The three lowest ²D levels of Fe²³⁺, by Lehmann's method

Fe²³⁺ has three electrons around a clamped point nucleus of charge Z = 26. In the continuum, H = Σᵢ(pᵢ²/2 − 26/rᵢ) + Σᵢ<ⱼ 1/rᵢⱼ hartree. The sector ²D has spin 1/2, L = 2 and even parity, with multiplets at E₁ ≤ E₂ ≤ …. Enclose E₁, E₂ and E₃.

Bounds and ranges are rounded outwards (lower ends down, upper ends up), with c and η rounded up. Gaps and the last table's ranges come from the printed numbers.

For a large nuclear charge Z, first-order perturbation theory gives:
order as Z → ∞ | configuration | energy | at Z = 26
1 | 1s²3d | −(19/18)Z² + 0.8468Z | −691.54
2 | 1s²4d | −(33/32)Z² + 0.7498Z | −677.63
3 | 1s²5d | −(51/50)Z² + 0.7049Z | −671.19
4 | 1s²6d | −(73/72)Z² + 0.6805Z | −667.70

Lehmann's method needs a proved count of the ²D levels below some ρ. Bazley's inequality 1/r₁₂ ≥ P(P r₁₂ P)⁻¹P gives solvable Hamiltonians below H, where P projects on pairs from a set of hydrogenic and compact Slater-type orbitals. All omitted orbitals of each l are lowered to the first of them (marked ≥) and feel no repulsion, so the lowest state that uses one is infinitely degenerate, and caps every bound.
orbitals | states | cap (core + omitted orbitals) | E₁ ≥ | E₂ ≥ | E₃ ≥ | E₄ ≥
no repulsion | – | – | −713.556 | −697.125 | −689.52 | −685.389
1s, 3d–6d | 128 | ¹S + ≥7d at −671.013 | −696.466 | −682.402 | −675.876 | −672.352
1s, 3d–6d + 2 compact | 170 | ¹S + ≥7d at −667.959 | −693.414 | −679.349 | −672.822 | −669.298
1s, 3d–7d + 5 compact | 608 | ¹S + ≥8d at −665.754 | −692.783 | −678.723 | −672.195 | −668.646
1s, 3d–7d + 25 compact | 9958 | ¹S + ≥8d at −665.404 | −692.216 | −678.221 | −671.752 | −668.246
1s, 3d–10d + 25 compact | 14594 | ¹S + ≥11d at −662.916 | −692.210 | −678.204 | −671.723 | −668.201

From above, 500 Gaussians exp(−Σ aᵢⱼ rᵢ·rⱼ) times (uₓ + iu_y)(vₓ + iv_y), with u and v linear in the rᵢ, projected on ²D, give E₁ ≤ −691.91650, E₂ ≤ −677.91221 and E₃ ≤ −671.4300. E₁ and E₂ are at least 13 apart; E₂ and E₃ are at least 6.1 apart; E₃ and E₄ are at least 3.2 apart. So exactly three levels lie below ρ = −668.201.

If (H − x)(H − ρ)/(H + c) is negative on a j-dimensional trial space, with H + c > 0, at least j levels lie between x and ρ. For normalized Ritz vectors ψᵢ with values Uᵢ, the inverse is needed only on Rᵢ = (H − Uᵢ)ψᵢ, and only from above (Goerisch). Split H into kinetic and potential energy, T + V. In this sector H ≥ −692.21, so a dilation gives 0.84T + V ≥ −692.21/0.84. Hence H + c ≥ 0.16(T + 400) for c = 889 ≥ 0.16 × 400 + 692.21/0.84. Heat kernels then give a matrix η ≥ ⟨Rᵢ,(T + 400)⁻¹Rⱼ⟩. As (ρ + c)/0.16 ≤ 1380, level i loses about 1380ηᵢᵢ/(ρ − Uᵢ) while that is well below the spacings. Otherwise a higher vector's loss can drag down the levels beneath it. The proved bounds solve the whole 3×3 problem, in ball arithmetic.
20 Gaussians (2.3 s):
  U₁ = −690.976, ‖R₁‖² = 80700, η₁₁ = 0.781, proved E₁ ≥ −812
  U₂ = −677.093, ‖R₂‖² = 80100, η₂₂ = 0.744, proved E₂ ≥ −752.0
  U₃ = −670.693, ‖R₃‖² = 79700, η₃₃ = 0.711, proved E₃ ≥ −727.9
60 Gaussians (6.4 s):
  U₁ = −691.891, ‖R₁‖² = 23600, η₁₁ = 0.0256, proved E₁ ≥ −693.46
  U₂ = −677.882, ‖R₂‖² = 22900, η₂₂ = 0.0274, proved E₂ ≥ −684.21
  U₃ = −671.395, ‖R₃‖² = 22600, η₃₃ = 0.0276, proved E₃ ≥ −680.04
200 Gaussians (34 s):
  U₁ = −691.9162, ‖R₁‖² = 3670, loss ≈ 1380 × 3.04×10⁻⁴/23.7 = 0.018, proved E₁ ≥ −691.9340
  U₂ = −677.9119, ‖R₂‖² = 3600, loss ≈ 1380 × 3.26×10⁻⁴/9.71 = 0.046, proved E₂ ≥ −677.9583
  U₃ = −671.429, ‖R₃‖² = 3620, loss ≈ 1380 × 3.81×10⁻⁴/3.23 = 0.16, proved E₃ ≥ −671.592
500 Gaussians (150 s):
  U₁ = −691.91650, ‖R₁‖² = 601, loss ≈ 1380 × 4.58×10⁻⁵/23.7 = 0.0027, proved E₁ ≥ −691.91917
  U₂ = −677.91221, ‖R₂‖² = 878, loss ≈ 1380 × 6.00×10⁻⁵/9.71 = 0.0085, proved E₂ ≥ −677.92075
  U₃ = −671.4300, ‖R₃‖² = 933, loss ≈ 1380 × 7.42×10⁻⁵/3.23 = 0.032, proved E₃ ≥ −671.4618

Lower bounds with 500 Gaussians, and gaps relative to binding energies of about 32.0, 18.0 and 11.5:
method | E₁ | E₂ | E₃
comparison Hamiltonian | −692.210 (0.92%) | −678.204 (1.6%) | −671.723 (2.5%)
Lehmann without the weight 1/(H + c) | −961 (841%) | −768.3 (502%) | −717.1 (397%)
one vector, ρ = the next comparison level | −691.92087 (0.014%) | −677.9254 (0.073%) | −671.4618 (0.28%)
one vector, ρ = the bound just proved for the level above | −691.92079 (0.013%) | −677.9249 (0.071%) | −671.4618 (0.28%)
all three vectors together | −691.91917 (0.0083%) | −677.92075 (0.047%) | −671.4618 (0.28%)
For E₁, moving ρ from −678.204 to −668.201 by including the higher vectors narrows the gap by a factor of 1.6.

The ²D continuum starts at the lowest ¹S level of Fe²⁴⁺, which a separate calculation puts in [−659.9074, −659.9073]. The best enclosures follow, with each binding energy also written as 288/ν². The last two columns are the trial states', and uncertified.
i | Eᵢ | Eᵢ − E₁ | binding | ν | ⟨Σrᵢ⟩ | repulsion
1 | [−691.91917, −691.91650] | 0 | [32.0091, 32.0119] | [2.99944, 2.99958] | 0.554 | 21.26
2 | [−677.92075, −677.91221] | [13.995, 14.007] | [18.0048, 18.0135] | [3.99850, 3.99947] | 0.992 | 18.93
3 | [−671.4618, −671.4300] | [20.454, 20.490] | [11.522, 11.555] | [4.9924, 4.9996] | 1.55 | 17.85